A ground-state bootstrap for a spin-½ chain with XXZ, ZXX and X terms

Each site n ∈ ℤ has a spin ½, with Pauli matrices Xₙ, Yₙ, Zₙ, and

H = Σₙ [−XₙXₙ₊₁Zₙ₊₂ − ZₙXₙ₊₁Xₙ₊₂ + Xₙ].

Without a trial state, bound ⟨ZₙXₙ₊₁Xₙ₊₂⟩ and the energy per site, e, in every translation-invariant ground state.

Bounds are rounded outwards (lower ones down, upper ones up). Widths and percentages come from the printed bounds.

A ground state is stationary and no local operator A can lower its energy, so ⟨[H, A]⟩ = 0 and ⟨A†[H, A]⟩ ≥ 0. Here

[H, Xₙ] = 2i(−Xₙ₋₂Xₙ₋₁Yₙ − YₙXₙ₊₁Xₙ₊₂),
[H, Yₙ] = 2i(Zₙ + Xₙ₋₂Xₙ₋₁Xₙ − Zₙ₋₂Xₙ₋₁Zₙ − Xₙ₋₁ZₙZₙ₊₁ − Zₙ₋₁ZₙXₙ₊₁ + XₙXₙ₊₁Xₙ₊₂ − ZₙXₙ₊₁Zₙ₊₂),
[H, Zₙ] = 2i(−Yₙ + Zₙ₋₂Xₙ₋₁Yₙ + Xₙ₋₁YₙZₙ₊₁ + Zₙ₋₁YₙXₙ₊₁ + YₙXₙ₊₁Zₙ₊₂).

A semidefinite program over locally translation-invariant density matrices on four spins gives only ⟨ZₙXₙ₊₁Xₙ₊₂⟩ ≥ −0.708. Each line adds one equation, or the real part of one inequality, rescaled and with its strings translated to the origin. It was picked for its gain and brevity, from up to 12 violated ones tried at that step. Its value at the previous optimum and the program's new bound follow.
- A = Y₁X₂ − 3iZ₁X₂: ⟨10X₁ − 6X₁Z₂ − 6Z₁X₂ − 6Z₁X₃ − 11X₁X₂Z₃ − 31Z₁X₂X₃ − 6X₁Z₂X₃X₄⟩ ≤ −6 (was 21.92), and now ⟨ZₙXₙ₊₁Xₙ₊₂⟩ ≥ −0.352.
- A = 2X₁ − 2iY₁X₂ − iZ₁Y₂: ⟨2X₁ + 4Z₁ + 13X₁X₂Z₃ − 4X₁Z₂X₃ − 4Y₁Y₂X₃ + 23Z₁X₂X₃ + 8X₁X₂X₄ − 4Z₁X₂Z₄ − 4X₁X₃X₄⟩ ≥ 0 (was −4.41), and now ⟨ZₙXₙ₊₁Xₙ₊₂⟩ ≥ −0.331.
- A = X₂ + iY₁Z₂ − 2iZ₁Y₂: ⟨X₁ − 4X₁X₂Z₃ − X₁Z₂X₃ − 7Z₁X₂X₃ + 2Z₁X₂X₄ + 2X₁X₃Z₄ − 2Z₁X₃X₄⟩ ≤ 0 (was 0.60), and now ⟨ZₙXₙ₊₁Xₙ₊₂⟩ ≥ −0.325.
- A = Z₁X₂: ⟨X₁ − X₁X₂Z₃ − 3Z₁X₂X₃⟩ ≤ 0 (was 0.09), and now ⟨ZₙXₙ₊₁Xₙ₊₂⟩ ≥ −0.321.

Starting afresh from e ≤ 1.906:
- A = Z₁Y₂ − 2iZ₁Z₂: ⟨10X₁ + 4X₁X₂ − 4X₁Z₂ − 4Z₁X₃ − 9X₁X₂Z₃ − 11Z₁X₂X₃ − 4Z₁X₂X₃X₄⟩ ≤ −4 (was 26.63), and now e ≤ 0.364.
- A = Y₁Z₂ − Z₁Y₂ − 2iZ₁Z₂: ⟨4X₁ + 2X₁Z₂ − 2Z₁X₂ − 2X₁Z₃ + 2Z₁X₃ − 6X₁X₂Z₃ − 6Z₁X₂X₃ + Z₁X₂X₄ + X₁X₃Z₄ − 2X₁X₂X₃Z₄ + 2Z₁X₂X₃X₄⟩ ≤ 0 (was 7.16), and now e ≤ 0.091.
- A = Y₂ − X₁Y₂: ⟨2X₁ − 2X₁X₂ + 2X₁Z₂ + 2X₁Z₃ + 2Z₁X₃ − 7X₁X₂Z₃ − 5Z₁X₂X₃ + 2X₁X₂X₃Z₄ + 2X₁Z₂X₃X₄⟩ ≤ 0 (was 5.78), and now e ≤ −0.003.
No short condition was found that clearly improves ⟨ZₙXₙ₊₁Xₙ₊₂⟩ ≤ 0.708.

The state may be averaged over complex conjugation and over the Pauli strings that commute with H, which settles many equations. With the remaining ones that fit the window (for single strings A within it), and the inequalities of all A on k adjacent spins, the bounds are as follows. Widths are those of e, relative to the estimate |e| ≈ 1.74644 from the trial state below.

spins | k | equations | ⟨ZₙXₙ₊₁Xₙ₊₂⟩ | e | width / |e| | time
3 | 1 | 1 | −0.738 to 1 | −2.237 to 0.286 | 144% | 0.06 s
4 | 2 | 5 | −0.229 to 0.708 | −1.906 to −0.275 | 93% | 0.1 s
5 | 3 | 22 | 0.268 to 0.543 | −1.7674 to −0.775 | 57% | 2 s
6 | 3 | 94 | 0.303 to 0.521 | −1.756 to −0.816 | 54% | 30 s

A matrix-product state of bond dimension 32 has ⟨ZₙXₙ₊₁Xₙ₊₂⟩ = 0.4669 and proves e ≤ −1.74644. On five spins:

conditions | ⟨ZₙXₙ₊₁Xₙ₊₂⟩
equations only | −0.561 to 0.561
equations, k = 1 | −0.429 to 0.561
equations, k = 2 | −0.174 to 0.560
equations, k = 3 | 0.268 to 0.543
e ≤ −1.74644 only | 0.446 to 0.520
equations, k = 3, e ≤ −1.74644 | 0.462 to 0.501

The interval from commutators, of width 0.275, is 3.7 times wider than the one from the trial energy, of width 0.074. On five spins positivity alone gives e ≥ −1.7697, and commutators raise that to −1.7674, closing about 10% of its gap to −1.74644. Without a trial state, the best bounds are 0.303 ≤ ⟨ZₙXₙ₊₁Xₙ₊₂⟩ ≤ 0.521 and −1.756 ≤ e ≤ −0.816. They come from the first table's row for six spins. The programs' certificates are not printed.